A local average in the hard-core lattice gas on a three-dimensional net with coordination 2 and 5

The infinite net has sites A, B and C in each cell (x,y,z). The bonds are A–A(1,0,0), A–B(0,−1,0), A–C, A–C(0,0,−1), B–C, C–C(1,0,0) and their translates, where a bare letter means cell 0. Each site holds n = 0 or 1 particles. The Boltzmann weight has a factor (1 − nᵢnⱼ) for each bond and (2/3)^nᵢ for each site. Bound ⟨nᵢ⟩ on site A, averaged over the lattice's symmetries, in any periodic Gibbs state.

Bounds are rounded outwards (lower ones down, upper ones up), and the gaps between them come from the printed numbers.

Averaging over lattice symmetries keeps a state Gibbs. In a Gibbs state any finite set of free sites has Boltzmann probabilities given its boundary (the Dobrushin–Lanford–Ruelle equations), but the boundary's distribution is unknown. So any quantity's average lies between its least and greatest conditional mean, and terms that average to zero by symmetry may be added to it first. The tables give these conditional means, with one boundary state for each distinct row of means, and in each ⟨X⟩ is the wanted average. Boundary states that break an exclusion, or leave the free sites no allowed state, cannot occur and are left out.

Let site 0 = A be free, with the boundary 1 = A(1,0,0), 2 = A(−1,0,0), 3 = B(0,−1,0), 4 = C, 5 = C(0,0,−1). Take X = n₀ and Y = (n₁ + n₂)/2. By symmetry ⟨X⟩ = ⟨Y⟩.
boundary | odds 0:1 | X | Y | X − (X − Y) | X − (2/7)(X − Y)
00000 | 3:2 | 2/5 | 0 | 0 | 2/7
00001 | 1:0 | 0 | 0 | 0 | 0
01000 | 1:0 | 0 | 1/2 | 0.500 | 0.143
11000 | 1:0 | 0 | 1 | 1.000 | 2/7
X − (X − Y) is least at 00000 and 00001, so ⟨X⟩ ≥ 0. X − (2/7)(X − Y) is greatest at 00000 and 11000, so ⟨X⟩ ≤ 2/7.

Let sites 0 = B(0,−1,0) and 1 = A be free, with the boundary 2 = C(0,−1,0), 3 = A(1,0,0), 4 = A(−1,0,0), 5 = C, 6 = C(0,0,−1). Take X = n₁, Y = (n₂ + n₃ + n₄ + n₅ + n₆)/5 and V = n₂. By symmetry ⟨X⟩ = ⟨Y⟩ and ⟨X⟩ = ⟨V⟩.
boundary | odds 00:01:10 | X | Y | V | X − (2/3)(X − Y) + (2/15)(X − V) | X − (7/23)(X − Y) + (7/44)(X − V)
00000 | 3:2:2 | 2/7 | 0 | 0 | 2/15 | 865/3542
00001 | 3:0:2 | 0 | 1/5 | 0 | 2/15 | 0.061
00011 | 3:0:2 | 0 | 2/5 | 0 | 0.267 | 0.122
00111 | 3:0:2 | 0 | 3/5 | 0 | 0.400 | 0.183
01111 | 3:0:2 | 0 | 4/5 | 0 | 0.533 | 0.243
10000 | 3:2:0 | 2/5 | 1/5 | 1 | 0.187 | 0.244
10001 | 1:0:0 | 0 | 2/5 | 1 | 2/15 | −0.037
10011 | 1:0:0 | 0 | 3/5 | 1 | 0.267 | 0.024
10111 | 1:0:0 | 0 | 4/5 | 1 | 0.400 | 0.084
11111 | 1:0:0 | 0 | 1 | 1 | 0.533 | 0.145
X − (2/3)(X − Y) + (2/15)(X − V) is least at 00000, 00001 and 10001, so ⟨X⟩ ≥ 2/15. X − (7/23)(X − Y) + (7/44)(X − V) is greatest at 00000, so ⟨X⟩ ≤ 865/3542.

Using every such identity gives a linear program for the boundary states' probabilities. Each row below adds one set of free sites, which replaces any that it contains. Gaps are relative to |⟨nᵢ⟩|, which is 0.166 at the last row's midpoint.
region added | unknowns | ⟨nᵢ⟩ ≥ | ⟨nᵢ⟩ ≤ | gap | time
each single site | 21 | 0.098 | 0.286 | 113% | 0.02 s
B(0,−1,0), A | 18 | 0.133 | 0.244 | 67% | 0.01 s
A, A(1,0,0) | 70 | 0.133 | 0.198 | 39% | 0.03 s
C(0,0,−1), A | 122 | 0.133 | 0.190 | 34% | 0.05 s
B(0,−1,0), C(0,−1,0), A | 162 | 0.133 | 0.190 | 34% | 0.05 s
B(0,−1,0), A, A(1,0,0) | 206 | 0.136 | 0.184 | 29% | 0.07 s
B(0,−1,0), B(1,−1,0), A, A(1,0,0) | 148 | 0.136 | 0.184 | 29% | 0.06 s
B(0,−1,0), C(0,−1,0), B(1,−1,0), A, A(1,0,0) | 388 | 0.137 | 0.180 | 26% | 0.3 s
B(0,0,−1), C(0,0,−1), B(0,−1,0), B(1,−1,0), A, A(1,0,0) | 768 | 0.153 | 0.176 | 14% | 2 s
B(0,−1,0), B(1,−1,0), C(1,−1,0), B(2,−1,0), A, A(1,0,0), A(2,0,0) | 918 | 0.155 | 0.176 | 13% | 2 s

In row 9, the range is [0.000, 0.401] from one region and its own symmetries alone, [0.138, 0.193] with identities between single sites and [0.147, 0.187] with some of those between pairs. The largest shifts, in total variation, that each neighbour alone can cause in a site's distribution sum to as much as 5×2/5 = 2.00, so Dobrushin's criterion does not apply. With the weight (2/3)^(nᵢ) changed to w^(nᵢ), row 9 gives [0.121, 0.130] at w = 1/3, [0.140, 0.156] at w = 1/2, [0.161, 0.189] at w = 4/5 and [0.164, 0.196] at w = 7/8.